Three-index inequalities that P, Q and G leave violated

Example 1: dioxirane, in 6-31G

Dioxirane (CH₂O₂, SMILES C1OO1, with its heavy atoms numbered from the left). Its nuclei are fixed at these points, in Å:
C 0 0 0.729
O2 0 0.702 −0.437
O3 0 −0.702 −0.437
H4 −0.924 0 1.307
H5 0.924 0 1.307
We keep 18 electrons in 28 localized RHF/6-31G orbitals, and freeze 6 core electrons. Filled in Hartree–Fock: 1 = σ(C–O2), 2 = σ(C–O3), 3 = σ(C–H4), 4 = σ(C–H5), 5 = sp(O2), 6 = px(O2), 7 = σ(O2–O3), 8 = sp(O3), 9 = px(O3). Empty: 10 = σ*(C–O2), 11 = σ*(C–O3), 12 = σ*(C–H4), 13 = σ*(C–H5), 14 = σ*(O2–O3). Outer (empty, and beyond the valence shells): 15–18 = s, px, py, pz on C; 19–22 = s, px, py, pz on O2; 23–26 = s, px, py, pz on O3; 27 = s on H4; 28 = s on H5.

H is the Hamiltonian in these orbitals, defined by its integrals rounded to doubles, and E₀ is its lowest singlet energy, in this finite basis and not the continuum. Energies are in millihartree, measured from the Hartree–Fock energy, rounded to −188.49051 hartree. Hartree–Fock means the solution that our iterations reach, which need not be the lowest. Bounds are proved, rounding errors included, and other numbers are only computed. The bounds are rounded outwards, and the windows between them come from the printed numbers. A solve can stop short of its optimum, usually by under 0.1 millihartree, so two solves of the same program can differ slightly.

A lower bound L comes from a semidefinite program that writes H − L as a sum of squares, plus terms that vanish at this electron number and spin. The P, Q and G conditions supply the squares O†O in which O is a sum of terms a_p a_q (P), of terms a†_p a†_q (Q), or of terms a†_p a_q and a constant (G). The T2′ condition supplies (C + u)†(C + u) + (C + v)(C + v)†, whose three-body parts cancel. Here C is a sum of cubic terms a†_p a_q a_r, and u and v are sums of single annihilators. The T1 condition supplies C†C + CC† with C a sum of terms a_p a_q a_r. For a singlet, T1 and T2′ each split by the spin of C, into a doublet and a quartet part. The quartet part of T2′ has no u or v, so it is plain T2. The dual program minimizes the energy over one- and two-electron density matrices that give the vanishing terms a zero mean and no allowed square a negative one. No real state need have these relaxed density matrices. A square's mean is a quadratic form in its coefficients, so each condition says that this form's matrix has no negative eigenvalue. To write it, we normal-order the terms with respect to Hartree–Fock, and count distinct products of spin-orbital operators as orthonormal.

An upper bound comes from a trial state, for which we try two or more choices of orbitals and starting point, suggested by a rough solve with the whole T2′ doublet, and keep the most promising. Apart from the bound, we compute the state's second-order perturbation correction, from a random sample of its terms if there are too many to sum.

A selected-CI trial state of about 1 million determinants in localized orbitals gives E₀ ≤ −355.4, and second-order perturbation theory would lower its energy by 4.1. P, Q and G give E₀ ≥ −457.0, so the window between the bounds is 101.6 wide.

We show by hand that no state has the relaxed density matrices of P, Q and G. Any C that is cubic in creators and annihilators has {C†, C} = C†C + CC† ≥ 0, and this anticommutator is at most a two-electron operator. To find short C that violate it, we take the terms that weigh most in the lowest eigenvectors of the T1 and T2 matrices, up to 900 for each spin and symmetry, and run a beam search over sums of up to four of them. Here are a few, picked for both violation and variety, with their coefficients rounded to integers. Spin orbitals are written as an orbital's number and a spin, n is a†a, and means are in thousandths. Everything is real, so ⟨{B†, A}⟩ = ⟨{A†, B}⟩.

Inequality 1 is of type T1, on 6 = px(O2), 9 = px(O3), 20 = outer px(O2) and 24 = outer px(O3).
Let A = a20↑ a9↑ a6↑ and B = a24↑ a9↑ a6↑.
{A†, A} = 1 − n6↑ − n9↑ − n20↑ + n6↑ n9↑ + n6↑ n20↑ + n9↑ n20↑
{B†, B} = 1 − n6↑ − n9↑ − n24↑ + n6↑ n9↑ + n6↑ n24↑ + n9↑ n24↑
{A†, B} = −a†20↑ a24↑ + n6↑ a†20↑ a24↑ + n9↑ a†20↑ a24↑
operator | trial state | relaxed
n6↑ | 989.70 | 975.34
n9↑ | 989.70 | 975.34
n20↑ | 7.55 | 9.66
n6↑ n9↑ | 979.50 | 954.37
n6↑ n20↑ | 0.65 | 0.36
n9↑ n20↑ | 7.38 | 6.11
a†20↑ a24↑ | 0.60 | 0.93
n6↑ a†20↑ a24↑ | 0.32 | −0.02
n9↑ a†20↑ a24↑ | 0.32 | −0.02
n24↑ | 7.55 | 9.66
n6↑ n24↑ | 7.38 | 6.11
n9↑ n24↑ | 0.65 | 0.36
At the relaxed density matrices:
⟨{A†, A}⟩ = 1000 − 975.34 − 975.34 − 9.66 + 954.37 + 0.36 + 6.11 = 0.50
⟨{B†, B}⟩ = 1000 − 975.34 − 975.34 − 9.66 + 954.37 + 6.11 + 0.36 = 0.50
⟨{A†, B}⟩ = −0.93 − 0.02 − 0.02 = −0.97
Take C = A + B. Then ⟨{C†, C}⟩ = 0.50 + 0.50 − 2·0.97 = −0.94.
That is negative, where the trial state gives 1.24. Imposing T1 on these triples of orbitals, with every choice of spins, raises the lower bound by less than 0.01.

Inequality 2 is of type T1, on 3 = σ(C–H4), 4 = σ(C–H5), 12 = σ*(C–H4), 13 = σ*(C–H5) and 14 = σ*(O2–O3).
Let A = a14↑ a13↑ a4↑ and B = a14↑ a12↑ a3↑.
{A†, A} = 1 − n4↑ − n13↑ − n14↑ + n4↑ n13↑ + n4↑ n14↑ + n13↑ n14↑
{B†, B} = 1 − n3↑ − n12↑ − n14↑ + n3↑ n12↑ + n3↑ n14↑ + n12↑ n14↑
{A†, B} = a†4↑ a†13↑ a12↑ a3↑
operator | trial state | relaxed
n4↑ | 986.35 | 979.41
n13↑ | 11.48 | 18.02
n14↑ | 37.34 | 53.29
n4↑ n13↑ | 2.29 | 2.15
n4↑ n14↑ | 36.74 | 38.94
n13↑ n14↑ | 0.51 | 9.74
a†4↑ a†13↑ a12↑ a3↑ | −0.19 | −0.28
n3↑ | 986.35 | 979.41
n12↑ | 11.48 | 18.02
n3↑ n12↑ | 2.29 | 2.15
n3↑ n14↑ | 36.74 | 38.94
n12↑ n14↑ | 0.51 | 9.74
At the relaxed density matrices:
⟨{A†, A}⟩ = 1000 − 979.41 − 18.02 − 53.29 + 2.15 + 38.94 + 9.74 = 0.11
⟨{B†, B}⟩ = 1000 − 979.41 − 18.02 − 53.29 + 2.15 + 38.94 + 9.74 = 0.11
⟨{A†, B}⟩ = −0.28
Take C = A + B. Then ⟨{C†, C}⟩ = 0.11 + 0.11 − 2·0.28 = −0.34.
That is negative, where the trial state gives 8.36. Imposing T1 on these triples of orbitals, with every choice of spins, raises the lower bound by less than 0.01.

Inequality 3 is of type T2, on 1 = σ(C–O2), 2 = σ(C–O3), 4 = σ(C–H5), 10 = σ*(C–O2), 11 = σ*(C–O3) and 13 = σ*(C–H5).
Let A = a†4↓ a13↑ a4↑, B = a†13↓ a13↑ a4↑, D = a†1↓ a10↑ a4↑ and F = a†2↓ a11↑ a4↑.
{A†, A} = n4↓ + n4↑ n13↑ − n4↑ n4↓ − n4↓ n13↑
{B†, B} = n13↓ + n4↑ n13↑ − n4↑ n13↓ − n13↑ n13↓
{D†, D} = n1↓ + n4↑ n10↑ − n1↓ n4↑ − n1↓ n10↑
{F†, F} = n2↓ + n4↑ n11↑ − n2↓ n4↑ − n2↓ n11↑
{A†, B} = a†13↓ a4↓ − n4↑ a†13↓ a4↓ − n13↑ a†13↓ a4↓
{A†, D} = −a†13↑ a†1↓ a4↓ a10↑
{A†, F} = −a†13↑ a†2↓ a4↓ a11↑
{B†, D} = −a†13↑ a†1↓ a13↓ a10↑
{B†, F} = −a†13↑ a†2↓ a13↓ a11↑
{D†, F} = −a†10↑ a†2↓ a1↓ a11↑
operator | trial state | relaxed
n4↓ | 986.35 | 979.41
n4↑ n13↑ | 2.29 | 2.15
n4↑ n4↓ | 981.76 | 976.27
n4↓ n13↑ | 3.81 | 3.65
a†13↓ a4↓ | −5.11 | −6.52
n4↑ a†13↓ a4↓ | −5.33 | −7.00
n13↑ a†13↓ a4↓ | 0.60 | 1.42
a†13↑ a†1↓ a4↓ a10↑ | −2.05 | −4.33
a†13↑ a†2↓ a4↓ a11↑ | −2.05 | −4.33
n13↓ | 11.48 | 18.02
n4↑ n13↓ | 3.81 | 3.65
n13↑ n13↓ | 7.40 | 13.29
a†13↑ a†1↓ a13↓ a10↑ | 0.05 | −0.21
a†13↑ a†2↓ a13↓ a11↑ | 0.05 | −0.21
n1↓ | 979.67 | 973.58
n4↑ n10↑ | 18.22 | 18.93
n1↓ n4↑ | 967.04 | 961.32
n1↓ n10↑ | 10.68 | 13.45
a†10↑ a†2↓ a1↓ a11↑ | −2.00 | −4.50
n2↓ | 979.67 | 973.58
n4↑ n11↑ | 18.22 | 18.93
n2↓ n4↑ | 967.04 | 961.32
n2↓ n11↑ | 10.68 | 13.45
At the relaxed density matrices:
⟨{A†, A}⟩ = 979.41 + 2.15 − 976.27 − 3.65 = 1.64
⟨{B†, B}⟩ = 18.02 + 2.15 − 3.65 − 13.29 = 3.23
⟨{D†, D}⟩ = 973.58 + 18.93 − 961.32 − 13.45 = 17.74
⟨{F†, F}⟩ = 973.58 + 18.93 − 961.32 − 13.45 = 17.74
⟨{A†, B}⟩ = −6.52 + 7.00 − 1.42 = −0.94
⟨{A†, D}⟩ = 4.33
⟨{A†, F}⟩ = 4.33
⟨{B†, D}⟩ = 0.21
⟨{B†, F}⟩ = 0.21
⟨{D†, F}⟩ = 4.50
Take C = 5A + B − D − F. Then ⟨{C†, C}⟩ = 25·1.64 + 3.23 + 17.74 + 17.74 − 10·0.94 − 10·4.33 − 10·4.33 − 2·0.21 − 2·0.21 + 2·4.50 = −8.13.
That is negative, where the trial state gives 79.05. Imposing T2′ on these triples of orbitals, with every choice of spins and any u and v, raises the lower bound by less than 0.01.

Inequality 4 is of type T1, on 1 = σ(C–O2), 2 = σ(C–O3), 3 = σ(C–H4), 10 = σ*(C–O2), 11 = σ*(C–O3) and 12 = σ*(C–H4).
Let A = a12↑ a3↑ a10↓, B = a12↑ a3↑ a11↓, D = a12↑ a1↑ a12↓ and F = a12↑ a2↑ a12↓.
{A†, A} = 1 − n3↑ − n12↑ − n10↓ + n3↑ n12↑ + n3↑ n10↓ + n10↓ n12↑
{B†, B} = 1 − n3↑ − n12↑ − n11↓ + n3↑ n12↑ + n3↑ n11↓ + n11↓ n12↑
{D†, D} = 1 − n1↑ − n12↑ − n12↓ + n1↑ n12↑ + n1↑ n12↓ + n12↑ n12↓
{F†, F} = 1 − n2↑ − n12↑ − n12↓ + n2↑ n12↑ + n2↑ n12↓ + n12↑ n12↓
{A†, B} = −a†10↓ a11↓ + n3↑ a†10↓ a11↓ + n12↑ a†10↓ a11↓
{A†, D} = a†3↑ a†10↓ a12↓ a1↑
{A†, F} = a†3↑ a†10↓ a12↓ a2↑
{B†, D} = a†3↑ a†11↓ a12↓ a1↑
{B†, F} = a†3↑ a†11↓ a12↓ a2↑
{D†, F} = −a†1↑ a2↑ + n12↑ a†1↑ a2↑ + n12↓ a†1↑ a2↑
operator | trial state | relaxed
n3↑ | 986.35 | 979.41
n12↑ | 11.48 | 18.02
n10↓ | 19.38 | 28.56
n3↑ n12↑ | 2.29 | 2.15
n3↑ n10↓ | 18.34 | 18.52
n10↓ n12↑ | 0.88 | 6.83
a†10↓ a11↓ | −4.66 | −7.85
n3↑ a†10↓ a11↓ | −4.45 | −6.68
n12↑ a†10↓ a11↓ | −0.14 | −0.60
a†3↑ a†10↓ a12↓ a1↑ | −2.05 | −4.33
a†3↑ a†10↓ a12↓ a2↑ | 0.58 | 1.80
n11↓ | 19.38 | 28.56
n3↑ n11↓ | 18.34 | 18.52
n11↓ n12↑ | 0.88 | 6.83
a†3↑ a†11↓ a12↓ a1↑ | 0.58 | 1.80
a†3↑ a†11↓ a12↓ a2↑ | −2.05 | −4.33
n1↑ | 979.67 | 973.58
n12↓ | 11.48 | 18.02
n1↑ n12↑ | 10.80 | 12.94
n1↑ n12↓ | 10.69 | 12.54
n12↑ n12↓ | 7.40 | 13.29
a†1↑ a2↑ | 2.68 | 4.15
n12↑ a†1↑ a2↑ | 0.08 | −0.29
n12↓ a†1↑ a2↑ | 0.13 | −0.31
n2↑ | 979.67 | 973.58
n2↑ n12↑ | 10.80 | 12.94
n2↑ n12↓ | 10.69 | 12.54
At the relaxed density matrices:
⟨{A†, A}⟩ = 1000 − 979.41 − 18.02 − 28.56 + 2.15 + 18.52 + 6.83 = 1.51
⟨{B†, B}⟩ = 1000 − 979.41 − 18.02 − 28.56 + 2.15 + 18.52 + 6.83 = 1.51
⟨{D†, D}⟩ = 1000 − 973.58 − 18.02 − 18.02 + 12.94 + 12.54 + 13.29 = 29.15
⟨{F†, F}⟩ = 1000 − 973.58 − 18.02 − 18.02 + 12.94 + 12.54 + 13.29 = 29.15
⟨{A†, B}⟩ = 7.85 − 6.68 − 0.60 = 0.57
⟨{A†, D}⟩ = −4.33
⟨{A†, F}⟩ = 1.80
⟨{B†, D}⟩ = 1.80
⟨{B†, F}⟩ = −4.33
⟨{D†, F}⟩ = −4.15 − 0.29 − 0.31 = −4.75
Take C = 5A − 5B + D − F. Then ⟨{C†, C}⟩ = 25·1.51 + 25·1.51 + 29.15 + 29.15 − 50·0.57 − 10·4.33 − 10·1.80 − 10·1.80 − 10·4.33 + 2·4.75 = −7.80.
That is negative, where the trial state gives 216.36. Imposing T1 on these triples of orbitals, with every choice of spins, raises the lower bound by less than 0.01.

Now we try longer operators. For each condition below we find the lowest eigenvector of its whole matrix at the relaxed density matrices of P, Q and G. We rank its cubic terms by their squared coefficient times their diagonal element's height above that eigenvalue. We take the highest, with every choice of spins on the same orbitals, and impose the condition on those alone, with any u and v for T2′. The eigenvalues are those of that smaller matrix, in thousandths. A negative eigenvalue is a violation, and any above −0.05 is shown as 0.

T1 doublet:
cubic terms | lowest eigenvalue | fifth | E₀ ≥ | gain
10 | 0 | 0 | −457.0 | 0.0
36 | −6.2 | 0 | −457.0 | 0.0
152 | −10.5 | −0.3 | −456.9 | 0.1
415 | −11.6 | −4.3 | −456.2 | 0.8
1435 | −12.3 | −7.6 | −452.3 | 4.7
3781 | −12.5 | −9.3 | −441.8 | 15.2
7308 (all) | −12.5 | −9.7 | −431.7 | 25.3

T1 quartet:
cubic terms | lowest eigenvalue | fifth | E₀ ≥ | gain
10 | 0 | 0 | −457.0 | 0.0
30 | −1.4 | 0 | −457.0 | 0.0
100 | −3.5 | 0 | −456.8 | 0.2
300 | −4.7 | −1.7 | −456.1 | 0.9
1000 | −5.2 | −3.1 | −454.2 | 2.8
3276 (all) | −5.2 | −4.3 | −449.9 | 7.1

T2 quartet:
cubic terms | lowest eigenvalue | fifth | E₀ ≥ | gain
10 | −0.1 | 0 | −457.0 | 0.0
30 | −4.1 | 0 | −456.5 | 0.5
100 | −7.3 | −1.5 | −455.4 | 1.6
300 | −8.8 | −3.1 | −454.4 | 2.6
1000 | −9.9 | −4.6 | −452.9 | 4.1
3000 | −10.3 | −5.7 | −448.6 | 8.4
10584 (all) | −10.3 | −8.7 | −424.9 | 32.1

T2′ doublet:
cubic terms | lowest eigenvalue | fifth | E₀ ≥ | gain
16 | 0 | 0 | −457.0 | 0.0
44 | −10.5 | 0 | −456.9 | 0.1
150 | −20.4 | −0.2 | −455.7 | 1.3
463 | −27.5 | −3.6 | −453.0 | 4.0
1463 | −33.1 | −10.4 | −437.8 | 19.2
4426 | −35.6 | −15.2 | −408.5 | 48.5
21952 (all) | −36.5 | −30.9 | −363.2 | 93.8

Example 2: dioxirane with its C–H5 bond stretched to 2.25 Å, in the valence orbitals of 6-31G

The definitions and methods carry over from above, with every symbol now referring to this example.

Dioxirane (CH₂O₂, SMILES C1OO1, with its heavy atoms numbered from the left), with its C–H5 bond stretched from 1.09 to 2.25 Å. Its nuclei are fixed at these points, in Å:
C 0.702 0.057 0
O2 −0.463 0.03 0.702
O3 −0.463 0.03 −0.702
H4 1.259 0.994 0
H5 1.939 −1.822 0
We keep 18 electrons in 14 localized RHF/6-31G valence orbitals, freeze 6 core electrons and leave out everything beyond the span of the intrinsic atomic orbitals (built on a minimal ANO-RCC basis). Filled in Hartree–Fock: 1 = σ(C–O2), 2 = σ(C–O3), 3 = σ(C–H4), 4 = σ(C–H5), 5 = sp(O2), 6 = p(O2), 7 = σ(O2–O3), 8 = sp(O3), 9 = p(O3). Empty: 10 = σ*(C–O2), 11 = σ*(C–O3), 12 = σ*(C–H4), 13 = σ*(C–H5), 14 = σ*(O2–O3).

Energies are in millihartree, measured from the Hartree–Fock energy, rounded to −188.28739 hartree.

A selected-CI trial state of about 400,000 determinants in natural orbitals gives E₀ ≤ −237.5, and second-order perturbation theory would lower its energy by 0.01. P, Q and G give E₀ ≥ −284.3, so the window between the bounds is 46.8 wide.

Inequality 1 is of type T1, on 3 = σ(C–H4), 11 = σ*(C–O3) and 12 = σ*(C–H4).
Let C = a12↑ a11↑ a3↑.
{C†, C} = 1 − n3↑ − n11↑ − n12↑ + n3↑ n11↑ + n3↑ n12↑ + n11↑ n12↑
operator | trial state | relaxed
n3↑ | 988.12 | 982.35
n11↑ | 20.46 | 26.48
n12↑ | 13.54 | 19.92
n3↑ n11↑ | 19.07 | 16.28
n3↑ n12↑ | 4.29 | 3.72
n11↑ n12↑ | 0.42 | 8.29
At the relaxed density matrices:
⟨{C†, C}⟩ = 1000 − 982.35 − 26.48 − 19.92 + 16.28 + 3.72 + 8.29 = −0.46
That is negative, where the trial state gives 1.66. Imposing T1 on this triple of orbitals, with every choice of spins, raises the lower bound by less than 0.01.

Inequality 2 is of type T1, on 3 = σ(C–H4), 12 = σ*(C–H4) and 13 = σ*(C–H5).
Let C = a13↑ a12↑ a3↓.
{C†, C} = 1 − n12↑ − n13↑ − n3↓ + n12↑ n13↑ + n3↓ n12↑ + n3↓ n13↑
operator | trial state | relaxed
n12↑ | 13.54 | 19.92
n13↑ | 150.97 | 163.86
n3↓ | 988.12 | 982.35
n12↑ n13↑ | 1.91 | 6.42
n3↓ n12↑ | 5.14 | 4.16
n3↓ n13↑ | 148.55 | 155.24
At the relaxed density matrices:
⟨{C†, C}⟩ = 1000 − 19.92 − 163.86 − 982.35 + 6.42 + 4.16 + 155.24 = −0.31
That is negative, where the trial state gives 2.97. Imposing T1 on this triple of orbitals, with every choice of spins, raises the lower bound by less than 0.01.

Inequality 3 is of type T1, on 3 = σ(C–H4), 4 = σ(C–H5), 12 = σ*(C–H4) and 13 = σ*(C–H5).
Let A = a13↑ a12↑ a4↑ and B = a13↑ a12↑ a3↑.
{A†, A} = 1 − n4↑ − n12↑ − n13↑ + n4↑ n12↑ + n4↑ n13↑ + n12↑ n13↑
{B†, B} = 1 − n3↑ − n12↑ − n13↑ + n3↑ n12↑ + n3↑ n13↑ + n12↑ n13↑
{A†, B} = −a†4↑ a3↑ + n12↑ a†4↑ a3↑ + n13↑ a†4↑ a3↑
operator | trial state | relaxed
n4↑ | 862.4 | 859.8
n12↑ | 13.5 | 19.9
n13↑ | 151.0 | 163.9
n4↑ n12↑ | 9.3 | 10.6
n4↑ n13↑ | 17.7 | 26.4
n12↑ n13↑ | 1.9 | 6.4
a†4↑ a3↑ | −0.4 | −0.2
n12↑ a†4↑ a3↑ | 1.0 | 1.1
n13↑ a†4↑ a3↑ | −0.5 | 1.1
n3↑ | 988.1 | 982.4
n3↑ n12↑ | 4.3 | 3.7
n3↑ n13↑ | 148.4 | 155.8
At the relaxed density matrices:
⟨{A†, A}⟩ = 1000 − 859.8 − 19.9 − 163.9 + 10.6 + 26.4 + 6.4 = −0.2
⟨{B†, B}⟩ = 1000 − 982.4 − 19.9 − 163.9 + 3.7 + 155.8 + 6.4 = −0.3
⟨{A†, B}⟩ = 0.2 + 1.1 + 1.1 = 2.4
Take C = A − B. Then ⟨{C†, C}⟩ = −0.2 − 0.3 − 2·2.4 = −5.3.
That is negative, where the trial state gives 2.2. Imposing T1 on these triples of orbitals, with every choice of spins, raises the lower bound by 0.08.

Inequality 4 is of type T2, on 1 = σ(C–O2), 3 = σ(C–H4), 4 = σ(C–H5), 11 = σ*(C–O3) and 12 = σ*(C–H4).
Let A = a†3↓ a12↑ a3↑, B = a†1↓ a11↑ a3↑ and D = a†12↓ a4↑ a3↑.
{A†, A} = n3↓ + n3↑ n12↑ − n3↑ n3↓ − n3↓ n12↑
{B†, B} = n1↓ + n3↑ n11↑ − n1↓ n3↑ − n1↓ n11↑
{D†, D} = n12↓ + n3↑ n4↑ − n3↑ n12↓ − n4↑ n12↓
{A†, B} = −a†12↑ a†1↓ a3↓ a11↑
{A†, D} = −a†12↑ a†12↓ a3↓ a4↑
{B†, D} = −a†11↑ a†12↓ a1↓ a4↑
operator | trial state | relaxed
n3↓ | 988.12 | 982.35
n3↑ n12↑ | 4.29 | 3.72
n3↑ n3↓ | 984.53 | 981.38
n3↓ n12↑ | 5.14 | 4.16
a†12↑ a†1↓ a3↓ a11↑ | 0.89 | 2.33
a†12↑ a†12↓ a3↓ a4↑ | 16.75 | 26.83
n1↓ | 981.34 | 975.30
n3↑ n11↑ | 19.07 | 16.28
n1↓ n3↑ | 970.28 | 965.06
n1↓ n11↑ | 18.83 | 18.11
a†11↑ a†12↓ a1↓ a4↑ | 3.39 | 21.62
n12↓ | 13.54 | 19.92
n3↑ n4↑ | 852.29 | 849.89
n3↑ n12↓ | 5.14 | 4.16
n4↑ n12↓ | 9.37 | 10.60
At the relaxed density matrices:
⟨{A†, A}⟩ = 982.35 + 3.72 − 981.38 − 4.16 = 0.53
⟨{B†, B}⟩ = 975.30 + 16.28 − 965.06 − 18.11 = 8.41
⟨{D†, D}⟩ = 19.92 + 849.89 − 4.16 − 10.60 = 855.05
⟨{A†, B}⟩ = −2.33
⟨{A†, D}⟩ = −26.83
⟨{B†, D}⟩ = −21.62
Take C = 20A + 7B + D. Then ⟨{C†, C}⟩ = 400·0.53 + 49·8.41 + 855.05 − 280·2.33 − 40·26.83 − 14·21.62 = −549.14.
That is negative, where the trial state gives 1534.36. Imposing T2′ on these triples of orbitals, with every choice of spins and any u and v, raises the lower bound by 0.11.

Inequality 5 is of type T2, on 1 = σ(C–O2), 2 = σ(C–O3), 3 = σ(C–H4), 10 = σ*(C–O2) and 12 = σ*(C–H4).
Let A = a†1↑ a12↑ a3↑, B = a†2↑ a12↑ a3↑ and D = a†10↓ a12↓ a12↑.
{A†, A} = n1↑ − n1↑ n3↑ − n1↑ n12↑ + n3↑ n12↑
{B†, B} = n2↑ − n2↑ n3↑ − n2↑ n12↑ + n3↑ n12↑
{D†, D} = n10↓ − n10↓ n12↑ + n12↑ n12↓ − n10↓ n12↓
{A†, B} = a†2↑ a1↑ − n3↑ a†2↑ a1↑ − n12↑ a†2↑ a1↑
{A†, D} = −a†3↑ a†10↓ a12↓ a1↑
{B†, D} = −a†3↑ a†10↓ a12↓ a2↑
operator | trial state | relaxed
n1↑ | 981.34 | 975.30
n1↑ n3↑ | 969.77 | 964.87
n1↑ n12↑ | 12.81 | 13.74
n3↑ n12↑ | 4.29 | 3.72
a†2↑ a1↑ | 2.75 | 4.07
n3↑ a†2↑ a1↑ | 2.72 | 3.70
n12↑ a†2↑ a1↑ | 0.02 | −0.66
a†3↑ a†10↓ a12↓ a1↑ | −2.12 | −3.36
n2↑ | 981.34 | 975.30
n2↑ n3↑ | 969.77 | 964.87
n2↑ n12↑ | 12.81 | 13.74
a†3↑ a†10↓ a12↓ a2↑ | 0.89 | 2.33
n10↓ | 20.46 | 26.48
n10↓ n12↑ | 1.02 | 8.86
n12↑ n12↓ | 8.49 | 15.63
n10↓ n12↓ | 0.42 | 8.29
At the relaxed density matrices:
⟨{A†, A}⟩ = 975.30 − 964.87 − 13.74 + 3.72 = 0.41
⟨{B†, B}⟩ = 975.30 − 964.87 − 13.74 + 3.72 = 0.41
⟨{D†, D}⟩ = 26.48 − 8.86 + 15.63 − 8.29 = 24.96
⟨{A†, B}⟩ = 4.07 − 3.70 + 0.66 = 1.03
⟨{A†, D}⟩ = 3.36
⟨{B†, D}⟩ = −2.33
Take C = 3A − 3B − D. Then ⟨{C†, C}⟩ = 9·0.41 + 9·0.41 + 24.96 − 18·1.03 − 6·3.36 − 6·2.33 = −20.34.
That is negative, where the trial state gives 64.17. Imposing T2′ on these triples of orbitals, with every choice of spins and any u and v, raises the lower bound by 0.05.

Inequality 6 is of type T1, on 2 = σ(C–O3), 3 = σ(C–H4), 10 = σ*(C–O2), 11 = σ*(C–O3) and 12 = σ*(C–H4).
Let A = a12↑ a11↑ a3↓, B = a12↑ a10↑ a3↓ and D = a12↑ a2↑ a11↓.
{A†, A} = 1 − n11↑ − n12↑ − n3↓ + n11↑ n12↑ + n3↓ n11↑ + n3↓ n12↑
{B†, B} = 1 − n10↑ − n12↑ − n3↓ + n10↑ n12↑ + n3↓ n10↑ + n3↓ n12↑
{D†, D} = 1 − n2↑ − n12↑ − n11↓ + n2↑ n12↑ + n2↑ n11↓ + n11↓ n12↑
{A†, B} = −a†11↑ a10↑ + n12↑ a†11↑ a10↑ + n3↓ a†11↑ a10↑
{A†, D} = a†11↑ a†3↓ a11↓ a2↑
{B†, D} = a†10↑ a†3↓ a11↓ a2↑
operator | trial state | relaxed
n11↑ | 20.5 | 26.5
n12↑ | 13.5 | 19.9
n3↓ | 988.1 | 982.4
n11↑ n12↑ | 0.4 | 8.3
n3↓ n11↑ | 19.4 | 16.3
n3↓ n12↑ | 5.1 | 4.2
a†11↑ a10↑ | −5.7 | −7.3
n12↑ a†11↑ a10↑ | −0.1 | −0.8
n3↓ a†11↑ a10↑ | −5.2 | −5.2
a†11↑ a†3↓ a11↓ a2↑ | −1.4 | −2.5
n10↑ | 20.5 | 26.5
n10↑ n12↑ | 0.4 | 8.3
n3↓ n10↑ | 19.4 | 16.3
a†10↑ a†3↓ a11↓ a2↑ | 0.3 | 1.9
n2↑ | 981.3 | 975.3
n11↓ | 20.5 | 26.5
n2↑ n12↑ | 12.8 | 13.7
n2↑ n11↓ | 10.7 | 11.4
n11↓ n12↑ | 1.0 | 8.9
At the relaxed density matrices:
⟨{A†, A}⟩ = 1000 − 26.5 − 19.9 − 982.4 + 8.3 + 16.3 + 4.2 = 0.0
⟨{B†, B}⟩ = 1000 − 26.5 − 19.9 − 982.4 + 8.3 + 16.3 + 4.2 = 0.0
⟨{D†, D}⟩ = 1000 − 975.3 − 19.9 − 26.5 + 13.7 + 11.4 + 8.9 = 12.3
⟨{A†, B}⟩ = 7.3 − 0.8 − 5.2 = 1.3
⟨{A†, D}⟩ = −2.5
⟨{B†, D}⟩ = 1.9
Take C = 2A − 2B + D. Then ⟨{C†, C}⟩ = 4·0.0 + 4·0.0 + 12.3 − 8·1.3 − 4·2.5 − 4·1.9 = −15.7.
That is negative, where the trial state gives 21.6. Imposing T1 on these triples of orbitals, with every choice of spins, raises the lower bound by 0.15.

Now we try longer operators.

T1 doublet:
cubic terms | lowest eigenvalue | fifth | E₀ ≥ | gain
16 | −2.4 | 0 | −284.2 | 0.1
44 | −8.4 | −2.0 | −283.4 | 0.9
142 | −13.3 | −6.2 | −280.7 | 3.6
388 | −16.1 | −9.5 | −276.3 | 8.0
910 (all) | −16.6 | −12.8 | −266.3 | 18.0

T2′ doublet:
cubic terms | lowest eigenvalue | fifth | E₀ ≥ | gain
18 | 0 | 0 | −284.3 | 0.0
48 | −8.8 | 0 | −283.8 | 0.5
156 | −23.1 | −1.5 | −279.7 | 4.6
441 | −30.8 | −8.5 | −273.6 | 10.7
1368 | −34.9 | −16.9 | −259.5 | 24.8
2744 (all) | −35.5 | −27.3 | −240.1 | 44.2